20 electrons in a two-dimensional parabolic dot

N = 20 electrons have H = Σ½(pᵢ² + rᵢ²) + ΣV(rᵢⱼ) on ℝ², in oscillator units, with V = 2/r for each of 190 pair distances r. The ratio of the oscillator length to the effective Bohr radius is thus 2. E is the ground-state energy.

Bounds are rounded outwards (lower ones down, upper ones up). Gaps come from the printed numbers.

Filling shells gives 2 × 1 + 4 × 2 + 6 × 3 + 8 × 4 = 60 for V = 0, of which 59 is internal. Keeping fractions x of the internal kinetic energy and y of the trap leaves 59√(xy).

Tangent: convexity in r² gives 1/r ≥ 3/(2 × 3.7) − r²/(2 × 3.7³). Over 190 pairs that uses 20 × 2/3.7³ = 0.78969 of the trap, so E ≥ 1 + 59√0.21031 + 570/3.7, at least 182.11.

Pairs: give them 0.4 of the kinetic energy and 0.88 of the trap, as 0.8p²/20 + 0.88r²/40 + 2/r each. Its levels are certified to be at least 0.8918 if even and 0.8950 if odd, and the Young diagram [2¹⁰] allows the most even pairs, (190 − 80)/2 = 55. So E ≥ 1 + 59√(0.6 × 0.12) + 55 × 0.8918 + 135 × 0.8950 ≥ 186.70. Giving them everything, as Hall and Post do, yields 185.22.

Onsager: centre a countercharge 20 on the centre of mass, ρ = 0, with surface density ∝ √(4.85² − ρ²). In the plane its potential is at least 15π(1 − ρ²/47.045)/4.85, and its self-energy is 120π/4.85. Spreading each electron on a sphere of radius 4.85/√60 costs at most √60/4.85. As field energy is positive, ΣV + 0.82613 × ½Σρᵢ² ≥ 2 × (116.595 − 31.942) up to rounding, so E ≥ 1 + 59√0.17387 + 169.306, at least 194.90.

From above, take the closed-shell determinant at internal frequency Ω. By relative quanta q, with 1/r in units of √(πΩ/2):
q | pairs | ⟨1/r⟩ | product
0 | 325/16 | 1 | 20.313
1 | 555/8 | 1/2 | 34.688
2 | 345/16 | 1/2 | 10.781
3 | 195/4 | 3/8 | 18.281
4 | 175/16 | 3/8 | 4.102
5 | 135/8 | 5/16 | 5.273
6 | 35/16 | 5/16 | 0.684
The sum is 94.122, so the energy is 1 + 29.5(Ω + 1/Ω) + 235.929√Ω, and Ω = 0.36 gives E ≤ 235.13.

Relative to the shift 235.13 − 60, the gaps are 30% for the tangent, 28% for pairs and 23% for Onsager, so 194.90 ≤ E ≤ 235.13.

For other N:
N | free | tangent point | tangent bound | radius | Onsager | Ω | upper
10 | 22 | 3 | 56.69 | 4.05 | 55.08 | 0.42 | 71.93
19 | 56 | 3.65 | 167.25 | 4.8 | 177.87 | 0.37 | 215.66
21 | 65 | 3.75 | 197.87 | 4.95 | 213.01 | 0.36 | 255.81
40 | 170 | 4.6 | 581.01 | 6 | 669.22 | 0.32 | 763.08